A ±J spin glass on the two-leg ladder, repeating every 24 sites

The infinite two-leg ladder consists of the integer points (x, y) with y = 0 or 1, with metric R² = x² + y². Spins σ = ±1 have H = −Σ J σσ′, with bonds on the pairs at R² = 1. The couplings have period (12,0). A cell's sites are a (0,0), b (1,0), c (2,0), d (3,0), e (4,0), f (5,0), g (6,0), h (7,0), i (8,0), j (9,0), k (10,0), l (11,0), m (0,1), n (1,1), o (2,1), p (3,1), q (4,1), r (5,1), s (6,1), t (7,1), u (8,1), v (9,1), w (10,1), x (11,1). Two letters name a bond, which may cross into the next cell. Unless listed, J = 1.

Sample 1: J = −1 on am, bc, cd, hi, pq, qr, tu.
Sample 2: J = −1 on bc, cd, co, de, fr, gs, ij, st, wx.
Sample 3: J = −1 on bc, bn, cd, dp, ef, gh, gs, jv, qr, st, wx.
Sample 4: J = −1 on al, am, bc, fg, fr, ht, iu, jv, kl, no, op, pq, qr, uv, wx.

Bound each sample's ground-state energy per cell, E₀, over all configurations of the infinite lattice.

Per cell, E = −S + 2W, where S is the sum of the strengths |J|, and W is that sum over the broken (positive) terms. A loop with a negative product of J is frustrated: it must break a bond. If such loops are weighted so that those through each term add to at most its strength, their total weight is at most W. Those tried here repeat no letter, and loops must close in the infinite lattice.

Sample 1 has S = 36. Its shortest candidates have 4 terms (abnm, alxm, bcon, cdpo, deqp, efrq), and the best weights give W ≥ 3.
The certificate puts weight 1 on alxm, cdpo, efrq. So E₀ ≥ −36 + 2·3 = −30.
Setting σ = −1 only on c, i, j, k, l, q, u, v, w, x, and reversing all spins with each step of (12,0), breaks am, co, eq, so W = 3 and E₀ = −30. A ground state can break terms with spare strength only at zero density, and here these are ab, bc, bn, de, fg, gh, gs, hi, ht, ij, iu, jk, jv, kl, kw, mn, no, pq, rs, st, tu, uv, vw, wx.

Sample 2 has S = 36. Its shortest candidates have 4 terms (deqp, efrq, ijvu, klxw), and the best weights give W ≥ 3.
The certificate puts weight 1 on efrq, ijvu, klxw. So E₀ ≥ −36 + 2·3 = −30.
Setting σ = −1 only on c, e, f, g, h, i, j, k, t, u, v, w breaks eq, ij, kl, so W = 3 and E₀ = −30. Strength is spare on ab, al, am, bc, bn, cd, co, de, dp, fg, gh, gs, hi, ht, jk, mn, mx, no, op, pq, rs, st, tu, vw.

Sample 3 has S = 36. Its shortest candidates have 4 terms (abnm, deqp, fgsr, ghts, ijvu, jkwv, klxw), and the best weights give W ≥ 5.
The certificate puts weight 1 on abnm, deqp, fgsr, ijvu, klxw. So E₀ ≥ −36 + 2·5 = −26.
Setting σ = +1 only on b, d, f, g, r, s breaks ab, de, gs, jv, wx, so W = 5 and E₀ = −26. Strength is spare on al, bc, cd, co, ef, gh, hi, ht, jk, mx, no, op, qr, st, tu, vw.

Sample 4 has S = 36. Its shortest candidates have 4 terms (abnm, cdpo, deqp, ghts, ijvu, jkwv), and the best weights give W ≥ 4.
The certificate puts weight 1 on abnm, cdpo, ghts, ijvu. So E₀ ≥ −36 + 2·4 = −28.
Setting σ = −1 only on c, d, e, f, l, m, o, q, t, u, x breaks dp, jv, mn, st, so W = 4 and E₀ = −28. Strength is spare on al, bc, de, ef, eq, fg, fr, hi, jk, kl, kw, lx, mx, no, pq, qr, rs, tu, vw, wx.

All this took 0.1 s, with the cell's loops already listed.